21 free fermions in a polyomino of 16 squares

· · · A B · ·
C D E F G H I
J K L M N O ·
· · P · · · ·

A to P are unit squares. Spinless fermions fill the lowest 21 levels λₙ of the continuum −∇² in their union, which has hard walls. Bound each level and the total energy. Which level is sin πx sin πy?

Bounds are rounded outwards (lower ones down, upper ones up). Gaps and percentages come from the printed bounds.

With area 16, the Li–Yau bound on the sum is 2π×21²/16 ≥ 173.1. Cutting the region into rectangles, and freeing each side that isn't entirely wall, lowers every level. A rectangle's levels are π² times the sum of (half-waves/length)² along x and y:

piece | size | hard on | levels/π²
AB | 2×1 | left, right, top | (1/2)² + (1/2)² = 1/2; 1 + (1/2)² = 5/4; too high: (1/2)² + (3/2)² = 5/2
CDJK | 2×2 | left, bottom, top | (1/4)² + (1/2)² = 5/16; (3/4)² + (1/2)² = 13/16; (1/4)² + 1 = 17/16; (3/4)² + 1 = 25/16; too high: (5/4)² + (1/2)² = 29/16
EL | 1×2 | top | 0 + (1/4)² = 1/16; 0 + (3/4)² = 9/16; 1 + (1/4)² = 17/16; 0 + (5/4)² = 25/16; 1 + (3/4)² = 25/16; too high: 1 + (5/4)² = 41/16
FGHMNO | 3×2 | bottom | 0 + (1/4)² = 1/16; (1/3)² + (1/4)² = 25/144; (2/3)² + (1/4)² = 73/144; 0 + (3/4)² = 9/16; (1/3)² + (3/4)² = 97/144; (2/3)² + (3/4)² = 145/144; 1 + (1/4)² = 17/16; 0 + (5/4)² = 25/16; 1 + (3/4)² = 25/16; too high: (1/3)² + (5/4)² = 241/144
I | 1×1 | right, bottom, top | (1/2)² + 1 = 5/4; too high: (3/2)² + 1 = 13/4
P | 1×1 | left, right, bottom | 1 + (1/2)² = 5/4; too high: 1 + (3/2)² = 13/4

Hard partitions raise every level:

piece | size | levels/π²
AB | 2×1 | (1/2)² + 1 = 5/4; 1 + 1 = 2; too high: (3/2)² + 1 = 13/4
CDEFGHJKLMNO | 6×2 | (1/6)² + (1/2)² = 5/18; (1/3)² + (1/2)² = 13/36; (1/2)² + (1/2)² = 1/2; (2/3)² + (1/2)² = 25/36; (5/6)² + (1/2)² = 17/18; (1/6)² + 1 = 37/36; (1/3)² + 1 = 10/9; (1/2)² + 1 = 5/4; 1 + (1/2)² = 5/4; (2/3)² + 1 = 13/9; (7/6)² + (1/2)² = 29/18; (5/6)² + 1 = 61/36; 1 + 1 = 2; (4/3)² + (1/2)² = 73/36; (1/6)² + (3/2)² = 41/18; (1/3)² + (3/2)² = 85/36; (7/6)² + 1 = 85/36; too high: (1/2)² + (3/2)² = 5/2
I, P | 1×1 | 1 + 1 = 2; too high: 1 + 2² = 5

Crouzeix–Raviart levels μₙ on triangles of diameter at most h give 1/λₙ ≤ 1/μₙ + (0.1893h)² (Liu). This proves λ₂₆ ≥ 26.1, which lets the Lehmann–Goerisch method turn 25 piecewise polynomial Ritz functions into lower bounds. Level by level, there are four lower bounds and two upper ones:

n | ≥ cut | ≥ enclosing 7×4 box | ≥ Liu | ≥ Lehmann | ≤ Ritz | ≤ partitioned
1 | 0.61 | 0.81 | 2.10 | 2.11888 | 2.11890 | 2.75
2 | 0.61 | 1.42 | 3.13 | 3.15526 | 3.15527 | 3.57
3 | 1.71 | 2.42 | 4.61 | 4.65048 | 4.65050 | 4.94
4 | 3.08 | 2.66 | 5.48 | 5.52244 | 5.52246 | 6.86
5 | 4.93 | 3.27 | 6.77 | 6.83711 | 6.83713 | 9.33
6 | 5.00 | 3.83 | 8.56 | 8.68436 | 8.68441 | 10.15
7 | 5.55 | 4.28 | 8.95 | 9.07078 | 9.07082 | 10.97
8 | 5.55 | 5.65 | 10.55 | 10.68359 | 10.68364 | 12.34
9 | 6.64 | 5.69 | 10.99 | 11.12177 | 11.12181 | 12.34
10 | 8.01 | 5.75 | 11.37 | 11.50985 | 11.50990 | 12.34
11 | 9.93 | 6.35 | 12.28 | 12.45613 | 12.45619 | 14.26
12 | 10.48 | 7.36 | 13.40 | 13.58154 | 13.58161 | 15.91
13 | 10.48 | 7.50 | 14.97 | 15.20781 | 15.20790 | 16.73
14 | 10.48 | 7.86 | 15.24 | 15.47915 | 15.47925 | 19.74
15 | 12.33 | 8.77 | 15.86 | 16.09679 | 16.09692 | 19.74
16 | 12.33 | 9.71 | 16.52 | 16.81968 | 16.81983 | 19.74
17 | 12.33 | 10.07 | 18.89 | 19.21143 | 19.21248 | 19.74
18 | 15.42 | 10.48 | 19.35 | 19.73919 | 19.73922 | 20.02
19 | 15.42 | 10.58 | 19.41 | 19.74284 | 19.74377 | 22.49
20 | 15.42 | 10.67 | 21.27 | 21.73431 | 21.73562 | 23.31
21 | 15.42 | 11.68 | 21.80 | 22.27791 | 22.27988 | 23.31

Below, bracketing sums the cut and partitioned columns, and the finer Liu row and the last row sum theirs. The other rows are separate runs. Rows with a polynomial degree use Lehmann–Goerisch and Ritz, on meshes that are plain or graded towards the re-entrant corners. Liu's totals are compared with the last upper bound.

method | size | total ≥ | total ≤ | gap/upper | time
bracketing | 6 and 4 pieces | 181 | 301 | 40% | –
Liu, h = 0.50 | 362 edges | 215.0 | – | 19% | 80 ms
Liu, h = 0.13 | 6056 edges | 261.5 | – | 1.6% | 1.0 s
degree 2 | 107 functions | no bound, as Ritz value 25 is 29.91 | 290.0 | – | 10 ms
degree 3 | 256 functions | 248 | 268 | 7.5% | 40 ms
degree 3, graded | 766 functions | 258.2 | 266.5 | 3.1% | 0.1 s
degree 5, graded | 3646 functions | 265.7013 | 265.7076 | 0.0024% | 0.4 s

The function sin πx sin πy vanishes on every grid line, so 2π² = 19.739… is an exact level. Only the enclosure of λ₁₈ contains it, so it is that level, and simple. It has 16 nodal domains, where Courant's theorem allows 18.